Which orbitals give the best lower bound from a few operators: 7 electrons in 6 orbitals of the radical cation of nitrous acid with its O1–N bond stretched to 2.00 Å

HNO₂⁺, the radical cation of nitrous acid (SMILES ON=O, with its heavy atoms numbered from the left), with its O1–N bond stretched from 1.24 to 2.00 Å. It lies in the xy plane. Bond lengths in Å: N–O3 1.14. We keep 7 electrons in 6 localized ROHF/cc-pVDZ orbitals of the doublet, and freeze the other 16. Filled in the mean field: 1 = sp(O3), 2 = π(N–O3), 3 = πz(N–O3). Half filled: 4 = p(O1). Empty: 5 = πz*(N–O3), 6 = π*(N–O3).

Let a_p and b_p remove an up and a down electron from orbital p, and E_pq = a_p†a_q + b_p†b_q. Then H = Σ h_pq E_pq + ½ Σ (pq|rs) (E_pq E_rs − δ_qr E_ps) is defined by these rounded integrals, with h_pq = h_qp and (pq|rs) = (qp|rs) = (rs|pq). Any others are set to zero. That can drop small repulsion integrals, apart from their mean field, which we add to h. With that and the rounding, this H is only a model of the active space. Energies are in millihartree.
h11 = −4827, h22 = −4275, h33 = −4238, h44 = −2066, h55 = −3557, h66 = −3482, h14 = −16, h16 = 5, h24 = −110, h26 = 494, h35 = 530, h46 = 225
(11|11) = 927, (11|22) = 627, (11|33) = 614, (11|44) = 175, (11|55) = 517, (11|66) = 496, (22|22) = 650, (22|33) = 592, (22|44) = 216, (22|55) = 545, (22|66) = 574, (33|33) = 640, (33|44) = 213, (33|55) = 587, (33|66) = 536, (44|44) = 787, (44|55) = 248, (44|66) = 276, (55|55) = 623, (55|66) = 570, (66|66) = 619
(12|12) = 73, (13|13) = 69, (15|15) = 56, (16|16) = 51, (23|23) = 26, (24|24) = 5, (25|25) = 17, (26|26) = 172, (35|35) = 183, (36|36) = 16, (45|45) = 2, (46|46) = 19, (56|56) = 25
(11|12) = 2, (11|14) = 11, (11|24) = 38, (11|26) = −203, (11|35) = −210, (11|46) = −44, (22|12) = −2, (22|14) = 3, (22|24) = 24, (22|26) = −78, (22|35) = −70, (22|46) = −45, (33|14) = 3, (33|24) = 20, (33|26) = −57, (33|35) = −73, (33|46) = −40, (44|12) = 4, (44|14) = −6, (44|16) = −5, (44|24) = −19, (44|26) = 38, (44|35) = 37, (44|46) = 78, (55|24) = 7, (55|26) = 27, (55|35) = 34, (55|46) = −37, (66|24) = 5, (66|26) = 47, (66|35) = 37, (66|46) = −37
(12|14) = 9, (12|16) = −59, (13|15) = −61, (14|16) = −8, (14|26) = −3, (14|35) = −3, (15|45) = −2, (16|46) = −2, (23|25) = −7, (23|34) = 2, (23|36) = −5, (23|45) = −2, (23|56) = 20, (24|26) = −24, (24|35) = −20, (24|46) = −3, (25|34) = −2, (25|36) = 16, (25|56) = 4, (26|35) = 144, (26|46) = 4, (34|36) = −2, (35|46) = 4, (36|56) = 5, (45|56) = −2

E₀ is the lowest energy of this finite-basis H for 7 electrons with total spin 1/2. ⟨H⟩ is linear in the moments γ_pq = ⟨E_pq⟩ and Γ(pq|rs) = ⟨E_pq E_rs⟩ − δ_qr γ_ps, the spin-free one- and two-electron reduced density matrices (RDMs). As H is real, we can take the state to be real, with γ_pq = γ_qp and Γ(pq|rs) = Γ(rs|pq) = Γ(qp|sr). Minimizing ⟨H⟩ over all values of the moments that meet a chosen set of necessary conditions is a semidefinite program, and gives a lower bound (the variational 2-RDM method, or bootstrap).

Our operators are the excitations E_pq, the triplet excitations M_pq = √6 b_p†a_q, the singlet pairs S_pq = b_q a_p + b_p a_q, the triplet pairs T_pq = √6 a_q a_p, the hole pairs S† and T†, and c_p = √2 a_p and c†. The square roots only clear fractions. Averaging a state over all directions of its spin leaves γ and Γ unchanged, so we always do so, for trial states too. Then γ and Γ determine the averages of our operators' products. Normal ordering gives
⟨E_pq†E_rs⟩ = δ_pr γ_qs + Γ(qp|rs)
⟨M_pq†M_rs⟩ = 3δ_pr γ_qs − Γ(qp|rs) − 2Γ(qs|rp)
⟨S_pq†S_rs⟩ = Γ(pr|qs) + Γ(ps|qr)
For holes, add 2δ_pq w_rs + 2δ_rs w_pq − δ_ps w_rq − δ_rq w_ps to each Γ(pq|rs), where w = δ − γ.

The N-representability conditions that we impose are:
- Sum rules, two for the number of electrons and one for the total spin: Σ γ_pp = 7, Σ_r Γ(pq|rr) = 6γ_pq and Σ Γ(pq|qp) = −12.
- Box bounds: 0 ≤ γ_pp ≤ 2, 0 ≤ Γ(pp|qq) ≤ 4, and any other γ is within ±1 and Γ within ±2.
- ⟨A†A⟩ ≥ 0 for each single operator A above.
- The square O†O has ⟨O†O⟩ ≥ 0 for every real combination O of the operators in a chosen basis, so that their moment matrix ⟨A†B⟩ is positive semidefinite. It has a block for each type of operator, and the constant 1 counts as type E. Complete blocks give the P (S, T), Q (S†, T†) and G (E, M) conditions.

This H is small enough to diagonalize, so we do that first. To make a trial state, we take the main kets of the exact lowest state, and optimize and round their amplitudes. This trial state, which we don't normalize, gives an upper bound. In its kets, pq creates the singlet pair a_p†b_q† + a_q†b_p†, pp creates a_p†b_p†, and a lone p creates a_p†.
ψ = 100|11 22 33 4⟩ − 16|11 22 55 4⟩ − 14|11 33 66 4⟩ − 7|11 26 35 4⟩ + 3|11 23 56 4⟩ + 3|11 26 33 4⟩ + 3|11 55 66 4⟩ + 2|11 22 35 4⟩ + 2|11 26 55 4⟩ − 2|11 33 44 6⟩ + 2|11 35 66 4⟩ − 2|22 33 55 4⟩ − 2|22 33 66 4⟩ − |11 35 44 2⟩
Its energy is U ≈ −18433.119, and its correlation energy, counted from its first ket, is 103. The orbitals hold 2.00, 1.93, 1.92, 1.00, 0.08 and 0.07 electrons. By the gap we mean U minus the lower bound, and by a gain or loss a rise or fall of the lower bound. We also solve with complete blocks beforehand, and use that bound and E₀ to judge our progress and decide when to stop.

We start with these operators in the basis:
Complete blocks: S, T
The bound is then −20028.

A complete block is the same condition in any orbitals, but a few operators are not, and nor are the box bounds. We add up to 25 operators in these orbitals, and then start again in atom-centred orbitals that span the same space. To set that budget, we made a first run in each set of orbitals, not shown here. Each could go past 13 operators while its gap was still large, but had to stop once it had 25 or more. They added 25 and 26 respectively, and both were cut off with their gaps still large. We took the smallest number, but at least 13. At each step we look for single operators or small groups that would rule out the current minimizer, and shortlist them, mainly by cheap estimates that use ψ. We try each candidate by solving again, and keep the one that raises the bound most per operator. Those that we show or work through are picked afterwards: the winner, and a sample that favours large gains and violations. Choices are made before rounding, and ties or very near ties are broken arbitrarily. Gains, losses and computed bounds follow from the rounded gaps, so a very small gain or loss shows as zero. Moments, matrix entries, weights and other diagnostics are each rounded from unrounded values, so they can disagree in the last digits, or show as zero when small. Numbers are computed in floating point unless they are called proved. Proved bounds are rounded outwards, and the windows between them come from the printed numbers, as do percentages. By the minimizer we mean the optimal moments, taken near their analytic centre if they aren't unique.

Step 1. The gap is 1595. We try 12 candidates, and show 5.
The off-diagonal moments that lower the minimizer's energy most, relative to ψ, are Γ(11|35) = 1.91 (0.02 in ψ; coefficient −420 in ⟨H⟩, counting every term with this moment), Γ(11|26) = 2 (0.06 in ψ; coefficient −406 in ⟨H⟩), γ46 = −0.70 (0.00 in ψ; coefficient 450 in ⟨H⟩) and Γ(26|35) = −1.29 (−0.32 in ψ; coefficient 288 in ⟨H⟩).
Gains from some candidates: E11, E26 and E53 → 159; M13 and M15 → 106; S13† and S15† → 118; T12† and T16† → 94; T13† and T15† → 125.
A larger group can help where its members can't. So when progress is slow, we may also add many of a block's operators at once, and repeatedly drop those that the certificate needs least. Of the groups along the way that are small enough for one step (never over 14) and keep over 15% of the gain that the pruning starts with, we take the one that gains most per operator. Blocks that are hardly violated or lack fewer than four operators are left out. A dash means that the operators added gain too little to be worth pruning, or that pruning left no such group.
block | lowest eigenvalue if complete | missing operators | gain from all | group left by pruning | its gain | per operator
E | −7.4 | 37 | 1558 | 1, E11, E26, E35, E53 | 603 | 121
M | −9.3 | 36 | 648 | M12, M13, M15, M16 | 214 | 54
S† | −3.6 | 21 | 549 | S12†, S13†, S15†, S16† | 286 | 72
T† | −3.9 | 15 | 510 | T12†, T13†, T15†, T16† | 302 | 76
c† | −0.70 | 6 | 13 | – | – | –
We keep the constant, E11, E26, E35 and E53.

In tables, O combines the new operators, and perhaps some already in the basis, so that its square has a negative average at the minimizer.

Steps 2 and 3, showing only what we keep:
step | gap | add | O | ⟨O†O⟩ | in ψ | gain
2 | 992 | E44 | E35 + E44 + 0.5 E53 | −1.5 | 1.3 | 145
3 | 847 | E62, E66 | E35 + 0.9 E62 + 0.8 E26 + 0.6 E66 | −3.0 | 1.0 | 177

The dual solution is a certificate: it writes ⟨H⟩ as the bound plus nonnegative terms, such as weighted squares. A term's slack is its value in ψ, so the slacks add up to the gap and show where the bound, or ψ, falls short. In a tight certificate, an operator's square can therefore have a large weight only if the operator nearly annihilates ψ. A certificate's split into squares isn't unique, so squares that we quote in different places can come from different splits. If a square averages to −v at the minimizer, forcing it up to zero should raise the bound by about kv²/2, where k is its stiffness. A new operator often gains more than that, since it allows other squares too. One extra solve gives the stiffness of every square: 1/k = gᵀ(∇²Φ)⁻¹g, where g is the gradient of that average with respect to the independent moments, and Φ = −μ Σ log det is the interior-point solver's barrier, summed over the blocks and scalar inequalities, at the central path's point with μ = gap/200.

Step 4. The gap is 670. We try 20 candidates, and show 11.
(a) The minimizer has Γ(12|44) = −1.80 (0.00 in ψ; coefficient 8 in ⟨H⟩), γ22 = 1.70, γ44 = 0.99, Γ(12|21) = −1.70 and Γ(44|44) = 0.03. For O = E12 + 0.8 E44,
⟨O†O⟩ = [γ22 + Γ(12|21)] + 0.64[γ44 + Γ(44|44)] + 1.6Γ(12|44) = 0.00 + 0.65 − 2.88 = −2.23, against 0.64 in ψ.
Adding E12 would give the enlarged matrix the lowest eigenvalue −2.1, whose eigenvector's square has stiffness 17, which suggests a gain of 37. It gains 23.
(b) The minimizer has Γ(24|53) = 1.44 (−0.01 in ψ; coefficient −40 in ⟨H⟩), Γ(11|24) = −2 (0.00 in ψ; coefficient 76 in ⟨H⟩), γ11 = 2, γ55 = 0.68, Γ(11|11) = 2, Γ(11|35) = 0.21, Γ(24|42) = −0.98 and Γ(35|53) = 0.38. For O = E24 − 0.6 E35 + 0.4 E11,
⟨O†O⟩ = [γ44 + Γ(24|42)] + 0.36[γ55 + Γ(35|53)] + 0.16[γ11 + Γ(11|11)] − 1.2Γ(24|53) + 0.8Γ(11|24) − 0.48Γ(11|35) = 0.01 + 0.38 + 0.64 − 1.73 − 1.60 − 0.10 = −2.40, against 0.71 in ψ.
Adding E24 would give eigenvalue −2.0 and stiffness 82, so we expect 164. It gains 127.
Gains from other candidates: E21 → 19; E33 → 16; E42 → 88; M11 and M26 → 88; S11†, S22† and S26† → 73; S11† and S35† → 44; S12† and S16† → 91; S13† and S15† → 85; T14† and T24† → 14.
We keep E24, which moves an electron from p(O1) to π(N–O3). Since E24 puts an electron into the nearly full π(N–O3), it nearly annihilates ψ, and its square averages to only 0.036 there. The new certificate has E24 in the square of E44 + 0.93 E26 + 0.78 E35 − 0.67 E24 + …, with weight 37, and its cross terms with E24 supply −39 of the coefficient −40 of Γ(24|53) in ⟨H⟩.

Step 5. The gap is 543. We try 19 candidates, and show 6.
Terms with most slack, taking at most one from each block: the square of S11 − 0.65 S35 − 0.63 S26 + 0.45 S22 + … with weight 44 has 221; the square of E26 + 0.63 E35 + 0.62 E44 + 0.59 + … with weight 127 has 58.
Off the diagonal, the energy is lowered most by γ26 = −0.25 (0.03 in ψ; coefficient 988 in ⟨H⟩), Γ(12|61) = 1.17 (−0.03 in ψ; coefficient −118 in ⟨H⟩), Γ(13|51) = 0.95 (−0.01 in ψ; coefficient −122 in ⟨H⟩) and Γ(26|35) = −0.70 (−0.32 in ψ; coefficient 288 in ⟨H⟩).
add | lowest eigenvector of the enlarged matrix | eigenvalue −v | eigenvector's square in ψ | k | kv²/2 | gain
E16 | 0.8 E16 + 0.3 E53 + 0.3 E26 + 0.3 E35 + … | −0.55 | 0.18 | 26 | 4 | 6
E21 | 0.7 E21 + 0.5 E44 − 0.4 E24 − 0.3 E35 + … | −1.7 | 0.06 | 11 | 16 | 10
E42 | 0.7 E26 − 0.3 E42 + 0.3 E35 + 0.3 E53 + … | −0.11 | 0.21 | 290 | 2 | 6
E55 | 0.6 E55 + 0.4 E26 + 0.4 E44 + 0.4 E35 + … | −0.59 | 0.12 | 230 | 40 | 52
M12, M21 | 0.7 M12 − 0.7 M21 | −3.6 | 0.11 | 3.9 | 25 | 18
S13†, S15† | 0.7 S13† − 0.7 S15† | −0.93 | <0.001 | 300 | 130 | 86
We keep E55, which counts the electrons in πz*(N–O3).

Step 6. The gap is 491. We try 17 candidates, and show 6.
add | eigenvector | −v | in ψ | k | kv²/2 | gain
E12 | 0.7 E12 + 0.6 E44 − 0.2 E11 − 0.1 + … | −1.6 | 0.02 | 14 | 18 | 13
E46 | 0.6 E46 + 0.4 E11 + 0.4 E35 − 0.3 + … | −0.20 | 0.15 | 46 | 1 | 5
M11, M26 | 0.7 M11 + 0.7 M26 | −1.6 | 0.06 | 49 | 63 | 64
M13, M31 | 0.7 M13 − 0.7 M31 | −3.8 | 0.13 | 4.4 | 32 | 20
S11†, S22†, S33† | 0.7 S11† + 0.5 S33† + 0.5 S22† | −3.6 | 0.06 | 31 | 201 | 58
S13†, S15† | 0.7 S13† − 0.7 S15† | −0.75 | <0.001 | 270 | 76 | 65
We keep S13† and S15†. Since S15† puts an electron into the nearly full sp(O3), it nearly annihilates ψ, and its square averages to only 0.0007 there. The new certificate has S15† in the square of S15† − 0.84 S13†, with weight 72, and its cross terms with S15† supply all of the coefficient −122 of Γ(13|51) in ⟨H⟩.

Steps 7 to 16, showing only what we keep:
step | gap | add | O | ⟨O†O⟩ | in ψ | gain
7 | 426 | M11, M26 | M11 + M26 | −3.8 | 0.12 | 82
8 | 344 | S11†, S22†, S33† | S11† + 0.7 S33† + 0.5 S22† | −6.6 | 0.10 | 83
9 | 260.8 | S26† | S11† − 0.9 S26† | −1.7 | 0.05 | 48.4
10 | 212.4 | S35† | S11† − 0.9 S35† | −1.7 | 0.05 | 50.4
11 | 162.0 | E14 | E14 − 0.9 E24 | −3.2 | 0.03 | 23.2
12 | 138.8 | E12 | E12 + E14 | −2.7 | <0.01 | 21.9
13 | 116.9 | E42 | E35 − 0.4 E42 + 0.2 E62 | −0.19 | 0.20 | 20.2
14 | 96.7 | S24† | S11† + 0.9 S24† | −2.6 | 0.03 | 16.7
15 | 80.0 | S66† | S11† + 0.9 S22† + 0.3 S66† | −0.46 | 0.10 | 13.5
16 | 66.5 | S55† | S11† + S33† + 0.3 S55† | −0.48 | 0.062 | 14.6

With 25 operators added, the bound is −18485.0 and the gap is 51.9.

The sum-of-squares certificate for the conditions that we chose, rounded to rational numbers and verified in exact arithmetic, proves E₀ ≥ −18485.0. These are some of its main squares:
weight | operator | slack
226 | E35 + 0.54 E26 + 0.32 E44 + 0.3 E66 + … | 6
136 | E26 − 0.43 E11 + 0.22 E55 + 0.6 + … | 2
38 | S55 + 0.45 S35 + 0.19 S33 + 0.14 S66 + … | 1
To see why S55 and S33 go together, note that S55|11 22 55 4⟩ = S33|11 22 33 4⟩. These kets have amplitudes −16 and 100 in ψ, so they cancel in S55 + 0.16 S33. Its square averages to 0.0063 in ψ, against 0.10 for S55 alone.

With the trial state, we have proved −18485.0 ≤ E₀ ≤ −18433.1, a window of 51.9, or 50% of ψ's correlation energy. Our earlier diagonalization gave E₀ ≈ −18434.6, so the lower bound is off by 50.4 and the upper by 1.5.

Now take atom-centred orbitals. In terms of the first set of orbitals χ, they are:
1 = sp(O3) ≈ χ1
2 = p(N) ≈ 0.57χ2 − 0.09χ4 + 0.82χ6
3 = p(O3) ≈ 0.82χ2 + 0.10χ4 − 0.56χ6
4 = pz(N) ≈ 0.59χ3 + 0.80χ5
5 = pz(O3) ≈ 0.80χ3 − 0.59χ5
6 = p(O1) ≈ 0.99χ4 + 0.13χ6
The integrals are rounded afresh, so E₀ may change a little:
h11 = −4826, h22 = −3293, h33 = −4503, h44 = −3293, h55 = −4506, h66 = −2028, h12 = 4, h13 = −3, h16 = 22, h23 = −181, h26 = 23, h36 = 2, h45 = −170
(11|11) = 927, (11|22) = 350, (11|33) = 779, (11|44) = 350, (11|55) = 781, (11|66) = 168, (22|22) = 771, (22|33) = 410, (22|44) = 690, (22|55) = 401, (22|66) = 283, (33|33) = 845, (33|44) = 402, (33|55) = 761, (33|66) = 187, (44|44) = 768, (44|55) = 411, (44|66) = 267, (55|55) = 848, (55|66) = 184, (66|66) = 811
(12|12) = 3, (13|13) = 122, (14|14) = 3, (15|15) = 123, (23|23) = 6, (24|24) = 40, (26|26) = 3, (35|35) = 43, (45|45) = 6, (46|46) = 2
(11|13) = 2, (11|23) = −13, (11|26) = 3, (11|36) = −3, (11|45) = −16, (22|16) = −3, (22|26) = 8, (33|13) = −2, (33|16) = −3, (33|26) = 4, (33|36) = −2, (33|45) = −3, (44|16) = −3, (44|26) = 7, (55|16) = −3, (55|26) = 4, (55|36) = −2, (55|45) = −3, (66|13) = 6, (66|16) = 3, (66|23) = −9, (66|26) = 8, (66|36) = −3, (66|45) = −6
(12|13) = −11, (13|36) = −3, (14|15) = −12, (15|56) = −3, (23|45) = 4, (24|35) = 4

As before, we first diagonalize H, solve with complete blocks, and make a trial state:
ψ = 50|11 33 45 6⟩ + 48|11 23 55 6⟩ + 42|11 23 45 6⟩ + 34|11 33 55 6⟩ + 32|11 33 44 6⟩ + 30|11 22 55 6⟩ + 15|11 22 45 6⟩ + 15|11 23 44 6⟩ + 7|11 22 55 3⟩ − 7|11 33 45 2⟩ − 6|11 33 55 2⟩ + 5|11 22 45 3⟩ + 4|11 22 44 6⟩ + 4|11 24 35 6⟩ − 4|11 33 44 2⟩ − 3|22 33 55 6⟩ − 3|33 44 55 6⟩ − 2|11 22 33 6⟩ + 2|11 22 44 3⟩ − 2|11 44 55 6⟩ + 2|11 45 66 3⟩ + 2|11 55 66 3⟩ − |22 33 45 6⟩ − |23 44 55 6⟩
Its energy is U ≈ −18439.557, and its correlation energy, counted from the determinant of its most occupied natural orbitals, is 105. The orbitals hold 2.00, 0.72, 1.29, 0.74, 1.26 and 0.99 electrons.

With the same starting basis, the bound is −19204.

Step 1. The gap is 764. We try 12 candidates, and show 4.
Terms with most slack: the square of S33 + 0.93 S55 + 0.83 S11 − 0.15 S45 + … with weight 38 has 176; the square of T35† with weight 146 has 97.
Off the diagonal, the energy is lowered most by Γ(13|13) = −0.64 (−0.01 in ψ; coefficient 122 in ⟨H⟩), Γ(15|15) = −0.47 (−0.01 in ψ; coefficient 123 in ⟨H⟩) and γ26 = −0.89 (−0.10 in ψ; coefficient 46 in ⟨H⟩).
Gains from some candidates: E22 and E55 → 32; S22†, S26† and S66† → 50; S26† and S66† → 47; T23† and T26† → 29.
We again try pruning whole blocks.
block | lowest eigenvalue if complete | missing operators | gain from all | group left by pruning | its gain | per operator
E | −7.8 | 37 | 720 | 1, E22, E44, E66 | 255 | 64
M | −11 | 36 | 276 | M21, M25, M26, M31, M32, M33, M35, M36, M41, M46, M51, M54, M55, M56 | 112 | 8.0
S† | −4.0 | 21 | 353 | S11†, S22†, S23†, S33†, S44†, S45†, S55† | 206 | 29
T† | −5.4 | 15 | 174 | T24†, T34†, T35† | 81 | 27
c† | −0.79 | 6 | 35 | – | – | –
We keep the constant, E22, E44 and E66.

Step 2. The gap is 509. We try 22 candidates, and show 7.
Terms with most slack: the square of S11 + 0.87 S33 + 0.84 S55 − 0.15 S45 + … with weight 35 has 194; the square of E22 + 0.94 E44 + 0.81 E66 − 2.23 with weight 221 has 95.
Off the diagonal, the energy is lowered most by Γ(15|15) = −1.26 (−0.01 in ψ; coefficient 123 in ⟨H⟩), Γ(13|13) = −1.24 (−0.01 in ψ; coefficient 122 in ⟨H⟩), γ16 = −0.69 (0.00 in ψ; coefficient 44 in ⟨H⟩) and γ26 = −0.62 (−0.10 in ψ; coefficient 46 in ⟨H⟩).
add | eigenvector | −v | in ψ | k | kv²/2 | gain
E13 | 0.7 E13 + 0.6 E66 − 0.4 E44 − 0.08 + … | −1.6 | 0.08 | 21 | 27 | 24
E13, E31 | 0.6 E13 + 0.5 E66 + 0.5 E31 − 0.3 E44 + … | −2.8 | 0.26 | 11 | 43 | 62
E32 | 0.5 E22 + 0.5 E32 − 0.5 E66 − 0.4 + … | −0.22 | 0.031 | 170 | 4 | 21
E54 | 0.6 E44 + 0.5 E54 − 0.5 E66 − 0.4 + … | −0.24 | 0.042 | 150 | 4 | 20
M15, M51 | 0.8 M15 − 0.6 M51 | −2.8 | 0.77 | 16 | 63 | 43
S11†, S23†, S33† | 0.7 S11† + 0.6 S33† + 0.4 S23† | −2.9 | 0.03 | 26 | 109 | 74
S11†, S55† | 0.7 S11† + 0.7 S55† | −2.3 | 0.11 | 56 | 148 | 47
We keep E13 and E31.

Step 3. The gap is 447. We try 21 candidates, and show 9.
Slack in each block or other part of the certificate, leaving out any that rounds to zero: single operators 21, E 111, S 231, T 84.
(a) The minimizer has Γ(15|15) = −1.49 (−0.01 in ψ; coefficient 123 in ⟨H⟩), γ11 = 1.97, γ55 = 1.48, Γ(11|55) = 2.91 and Γ(15|51) = −1.46. For O = M15 − 0.8 M51,
⟨O†O⟩ = [3γ55 − 2Γ(11|55) − Γ(15|51)] + 0.64[3γ11 − 2Γ(11|55) − Γ(15|51)] + 4.8Γ(15|15) = 0.08 + 0.99 − 7.15 = −6.08, against 1.4 in ψ.
Adding M15 and M51 would give eigenvalue −3.7 and stiffness 18, so we expect 123. They gain 80.
(b) The minimizer has Γ(11|11) = 1.95 and Γ(55|55) = 1.15. For O = S11† + 0.9 S55†,
⟨O†O⟩ = [4 − 4γ11 + 2Γ(11|11)] + 0.81[4 − 4γ55 + 2Γ(55|55)] + 3.6Γ(15|15) = 0.02 + 0.31 − 5.36 = −5.03, against 0.20 in ψ.
Adding S11† and S55† would give eigenvalue −2.8 and stiffness 79, so we expect 310. They gain 107.
(c) The minimizer has Γ(23|33) = −0.04 (0.61 in ψ; coefficient 0 in ⟨H⟩), Γ(33|33) = 0.04 (0.72 in ψ), γ22 = 0.85, γ23 = 0.85, γ33 = 1.02, Γ(22|33) = 0.41 and Γ(23|32) = 0.41. For O = S33† + 0.8 S23†,
⟨O†O⟩ = [4 − 4γ33 + 2Γ(33|33)] + 0.64[2 − γ22 − γ33 + Γ(22|33) + Γ(23|32)] + 1.6[2Γ(23|33) − 2γ23] = 0.00 + 0.61 − 2.85 = −2.24, against 0.14 in ψ.
Adding S23† and S33† would give eigenvalue −1.4 and stiffness 32, so we expect 31. They gain 23.
Gains from other candidates: E11 → 3; E12 → 11; E15 and E51 → 80; E16 → 17; E33 → 18; E54 → 41.
We keep S11† and S55†.

Step 4. The gap is 340. We try 30 candidates, and show 11.
Terms with most slack: the square of E22 + 0.98 E44 + 0.76 E66 − 2.34 + … with weight 251 has 117; the square of S33 + 0.82 S55 + 0.73 S44 + 0.65 S22 + … with weight 6.6 has 45.
(a) The minimizer has γ26 = −0.67 (−0.10 in ψ; coefficient 46 in ⟨H⟩) and Γ(26|44) = −0.56 (−0.08 in ψ; coefficient 14 in ⟨H⟩). For A = E66, B = E22, C = E26 and D = E44,
⟨A†A⟩ = γ66 + Γ(66|66) = 1.00
⟨A†B⟩ = Γ(22|66) = 0.80, ⟨B†B⟩ = γ22 + Γ(22|22) = 0.89
⟨A†C⟩ = Γ(26|66) = −0.02, ⟨B†C⟩ = γ26 + Γ(22|26) = −0.86, ⟨C†C⟩ = γ66 + Γ(26|62) = 1.31
⟨A†D⟩ = Γ(44|66) = 0.80, ⟨B†D⟩ = Γ(22|44) = 0.43, ⟨C†D⟩ = Γ(26|44) = −0.56, ⟨D†D⟩ = γ44 + Γ(44|44) = 0.80
So O = A − 0.9B − 0.7C − 0.7D has ⟨O†O⟩ = −0.87, against 0.45 in ψ.
Adding E26 would give eigenvalue −0.40 and stiffness 140, so we expect 11. It gains 22.
(b) The minimizer has Γ(45|66) = 1.02 (0.87 in ψ; coefficient −12 in ⟨H⟩), Γ(44|45) = 0.09 (0.28 in ψ; coefficient 0 in ⟨H⟩), Γ(45|54) = 0.33 (0.59 in ψ; coefficient 6 in ⟨H⟩), γ44 = 0.78, γ66 = 1.00, Γ(44|44) = 0.02, Γ(44|66) = 0.80 and Γ(66|66) = 0.00. For O = E66 − 0.7 E44 − 0.7 E54,
⟨O†O⟩ = [γ66 + Γ(66|66)] + 0.49[γ44 + Γ(44|44)] + 0.49[γ44 + Γ(45|54)] − 1.4Γ(44|66) − 1.4Γ(45|66) + 0.98Γ(44|45) = 1.00 + 0.39 + 0.54 − 1.12 − 1.43 + 0.09 = −0.53, against 0.11 in ψ.
Adding E54 would give eigenvalue −0.34 and stiffness 110, so we expect 6. It gains 50.
Gains from other candidates: E12 → 5; E16 → 12; M26 and M36 → 6; S13† → 5; S16† → 4; S33† → 33; S36† → 8; S45† → 10; T23† and T26† → 23.
We keep E54, which moves an electron from pz(N) to pz(O3).

Step 5. The gap is 289.9. We try 31 candidates.
Slack by part: box bounds 3, single operators 16, E 80, S 116, S† 7, T 68.
Off the diagonal, the energy is lowered most by Γ(13|13) = −0.26 (−0.01 in ψ; coefficient 122 in ⟨H⟩), γ23 = 0.95 (0.87 in ψ; coefficient −362 in ⟨H⟩) and Γ(14|15) = 1.16 (0.02 in ψ; coefficient −24 in ⟨H⟩).
As a check, we then solve for each operator not yet in block E, with these gains: E11 → 5.9; E12 → 3.1; E14 → 0.0; E15 → 0.0; E16 → 11.7; E21 → 1.7; E23 → 22.7; E24 → 0.0; E25 → 0.0; E26 → 24.6; E32 → 37.3; E33 → 6.9; E34 → 0.0; E35 → 0.0; E36 → 16.3; E41 → 0.0; E42 → 0.0; E43 → 0.0; E45 → 27.8; E46 → 0.0; E51 → 0.0; E52 → 0.0; E53 → 0.0; E55 → 3.5; E56 → 0.0; E61 → 3.5; E62 → 9.0; E63 → 5.1; E64 → 0.0; E65 → 0.0.
The best of these is also the best of our candidates. We keep E32, which moves an electron from p(N) to p(O3).

Steps 6 to 19, showing only what we keep:
step | gap | add | O | ⟨O†O⟩ | in ψ | gain
6 | 252.6 | E23 | E66 − 0.7 E13 − 0.6 E23 − 0.5 E32 | −0.23 | 0.22 | 44.0
7 | 208.6 | E26 | E13 + 0.7 E26 + 0.4 E23 | −0.62 | 0.58 | 33.6
8 | 175.0 | S33† | S33† + S55† | −2.0 | 0.52 | 28.1
9 | 146.9 | S45† | S11† − 0.7 S45† | −2.4 | 0.52 | 21.9
10 | 125.0 | S23† | S11† − 0.7 S23† | −1.8 | 0.49 | 18.8
11 | 106.2 | E45 | E66 − 0.7 E22 + 0.7 E44 − 0.6 E32 − 0.6 E45 − 0.2 E26 | −0.16 | 0.16 | 15.7
12 | 90.5 | E16 | E16 − 0.7 E13 + 0.4 E32 | −1.4 | 0.20 | 12.0
13 | 78.5 | E33 | E22 + 0.8 E32 − 0.7 E33 − 0.4 E54 − 0.3 E23 | −0.24 | 0.089 | 10.5
14 | 68.0 | E11 | E13 + 0.7 E11 − 0.7 E33 − 0.4 E23 | −0.33 | 0.074 | 3.9
15 | 64.1 | E42, E53 | E42 + E53 | −0.92 | 0.017 | 11.4
16 | 52.7 | E36 | E36 − 0.7 E31 + 0.4 E26 | −0.41 | 0.45 | 4.8
17 | 47.9 | S16† | S16† − 0.9 S55† | −1.7 | 0.24 | 3.2
18 | 44.7 | E63 | E13 − 0.5 E63 | −0.26 | 0.17 | 2.7
19 | 42.0 | E12 | E12 − E16 | −0.53 | 0.002 | 1.9

With 25 operators added, the bound is −18479.7 and the gap is 40.1.

The sum-of-squares certificate for the conditions that we chose, rounded to rational numbers and verified in exact arithmetic, proves E₀ ≥ −18479.7. These are some of its main squares:
weight | operator | slack
390 | E66 + 0.66 E22 + 0.65 E44 − 2.27 + … | 3.7
192 | E44 + 0.92 E22 + 0.37 E54 − 1.98 + … | 3.7
33 | T24 − 0.63 T34 − 0.52 T25 + 0.4 T35 + … | 0.7
Note that E66|11 23 45 6⟩ = |11 23 45 6⟩. So this ket of ψ is annihilated by E66 − 1. Its square averages to 0.013 in ψ, against 1.0 for E66 alone.

With the trial state, we have proved −18479.7 ≤ E₀ ≤ −18439.5, a window of 40.2, or 38% of ψ's correlation energy. Our earlier diagonalization gave E₀ ≈ −18440.4, so the lower bound is off by 39.3 and the upper by 0.9.

Each set of orbitals has its own trial state, and complete blocks would leave them gaps of 6.98 and 6.40. So to compare them, we give how far each gap is above that:
operators added, at most | localized orbitals | atom-centred orbitals
0 | 1588 | 758
5 | 985 | 503
10 | 484 | 246.2
15 | 337 | 99.8
20 | 131.8 | 57.7
25 | 44.9 | 33.7